The saturation field of a Heisenberg magnet on an infinite decorated chain of three sites per cell

Site i has spin sᵢ and spin vector Sᵢ (ħ = 1). H is the sum of h over all shifts of the site numbers by multiples of 3. When −BΣᵢ Sᵢᶻ is added, the fully polarized state is a ground state exactly when B ≥ B*. Enclose B* for
  (a) h = S₁·S₂ + 4S₂·S₃ + 3S₂·S₄ + S₂·S₅ + 3S₂·S₆ + 4S₃·S₆, with spin 2 on sites 1 and 2; 1 on site 3
  (b) h = S₁·S₂ + S₂·S₃ + S₂·S₄ + S₂·S₅ + S₂·S₆ + S₃·S₆, with all spins 1
  (c) h = S₁·S₂ + S₂·S₃ + S₂·S₄ + S₂·S₅ + S₂·S₆ + S₃·S₆, with all spins 1/2
  (d) h = 3S₁·S₂ + 2S₂·S₃ + 2S₂·S₄ + 3S₂·S₅ + S₂·S₆ + 2S₃·S₆, with all spins 1

Bounds are rounded outwards (lower ones down, upper ones up). Percentages come from the rounded numbers as printed.

(a) Put nᵢ = sᵢ − Sᵢᶻ ≥ 0 and let J be the couplings. Counted from the polarized state, the energy is Σ Jnᵢnⱼ + Σ (B − Σⱼ Jsⱼ)nᵢ plus the transverse exchange. With |A|² = A†A, that exchange is the cross part of W/2, where
  W = (1/2)|S₂⁺ + 4S₄⁺|² + (1/18)|S₂⁺ + 2S₃⁺ + 2S₆⁺|² + (2/9)|2S₂⁺ + 3S₃⁺ + 2S₆⁺|² + (4/27)|2S₂⁺ + 3S₃⁺ + 3S₆⁺|² + (5/27)|3S₂⁺ + 3S₃⁺ + 2S₆⁺|² + |S₂⁺ + S₄⁺ + S₅⁺|² + translates.
The rest of W is Σ κᵢSᵢ⁻Sᵢ⁺, and Sᵢ⁻Sᵢ⁺ = nᵢ(2sᵢ + 1 − nᵢ) ≤ 2sᵢnᵢ. Both W and Σ Jnᵢnⱼ are nonnegative and can be dropped. So no number of flips lowers the energy once B ≥ Σⱼ Jsⱼ + κᵢsᵢ at every site:
site | Σⱼ Jsⱼ | κᵢ | field
1 | 8 | 8 + 1 = 9 | 26
2 | 19 | 1/2 + 1/18 + 8/9 + 16/27 + 5/3 + 1 + 1 = 154/27 | 821/27
3 | 22 | 2/9 + 2/9 + 2 + 8/9 + 4/3 + 4/3 + 5/3 + 20/27 = 227/27 | 821/27
So B* ≤ 821/27.

One magnon, made by Σ uᵢSᵢ⁻, lowers the energy if B < Σ Jsᵢsⱼ(uᵢ − uⱼ)²/Σ sᵢuᵢ². With u = (0, −1, 7), changing sign from cell to cell,
  B* ≥ [16·1² + 8·8² + 4·2² + 6·6² + 4·14²]/[2·1² + 7²] = 1544/51 ≥ 30.2745.

Hence 30.2745 ≤ B* ≤ 30.4075, a gap of 0.44% of the lower bound.

(b) Now
  W = |S₃⁺ + S₆⁺|² + (1/2)|S₂⁺ + 2S₄⁺ + S₅⁺|² + (1/2)|S₂⁺ + S₅⁺ + 2S₆⁺|² + translates.
It is enough that B reach these fields:
site | Σⱼ Jsⱼ | κᵢ | field
1 | 2 | 2 | 4
2 | 6 | 1/2 + 1/2 + 1/2 + 1/2 = 2 | 8
3 | 4 | 1 + 1 + 2 = 4 | 8
So B* ≤ 8.

With u = (0, 1, 0), changing sign from cell to cell,
  B* ≥ [4·1² + 2²]/[1²] = 8. The bounds meet, so B* = 8.

(c) Now
  W = |S₃⁺ + S₆⁺|² + (1/2)|S₂⁺ + 2S₄⁺ + S₅⁺|² + (1/2)|S₂⁺ + S₅⁺ + 2S₆⁺|² + translates.
It is enough that B reach these fields:
site | Σⱼ Jsⱼ | κᵢ | field
1 | 1 | 2 | 2
2 | 3 | 1/2 + 1/2 + 1/2 + 1/2 = 2 | 4
3 | 2 | 1 + 1 + 2 = 4 | 4
So B* ≤ 4.

With u = (0, 1, 0), changing sign from cell to cell,
  B* ≥ [1² + (1/4)·2²]/[(1/2)·1²] = 4. The bounds meet, so B* = 4.

(d) Now
  W = (1/4)|4S₁⁺ + S₂⁺|² + (1/4)|S₂⁺ + 4S₃⁺|² + 2|S₃⁺ + S₆⁺|² + 2|S₂⁺ + S₄⁺ + S₅⁺|² + |S₂⁺ + S₅⁺ + S₆⁺|² + translates.
It is enough that B reach these fields:
site | Σⱼ Jsⱼ | κᵢ | field
1 | 5 | 4 + 2 = 6 | 11
2 | 14 | 1/4 + 1/4 + 2 + 2 + 1 + 1 = 13/2 | 41/2
3 | 7 | 4 + 2 + 2 + 1 = 9 | 16
So B* ≤ 41/2.

With u = (−1, 8, −1), changing sign from cell to cell,
  B* ≥ [5·9² + 3·7² + 3·16² + 2·2²]/[2·1² + 8²] = 664/33 ≥ 20.1212.

Hence 20.1212 ≤ B* ≤ 20.5, a gap of 1.9% of the lower bound.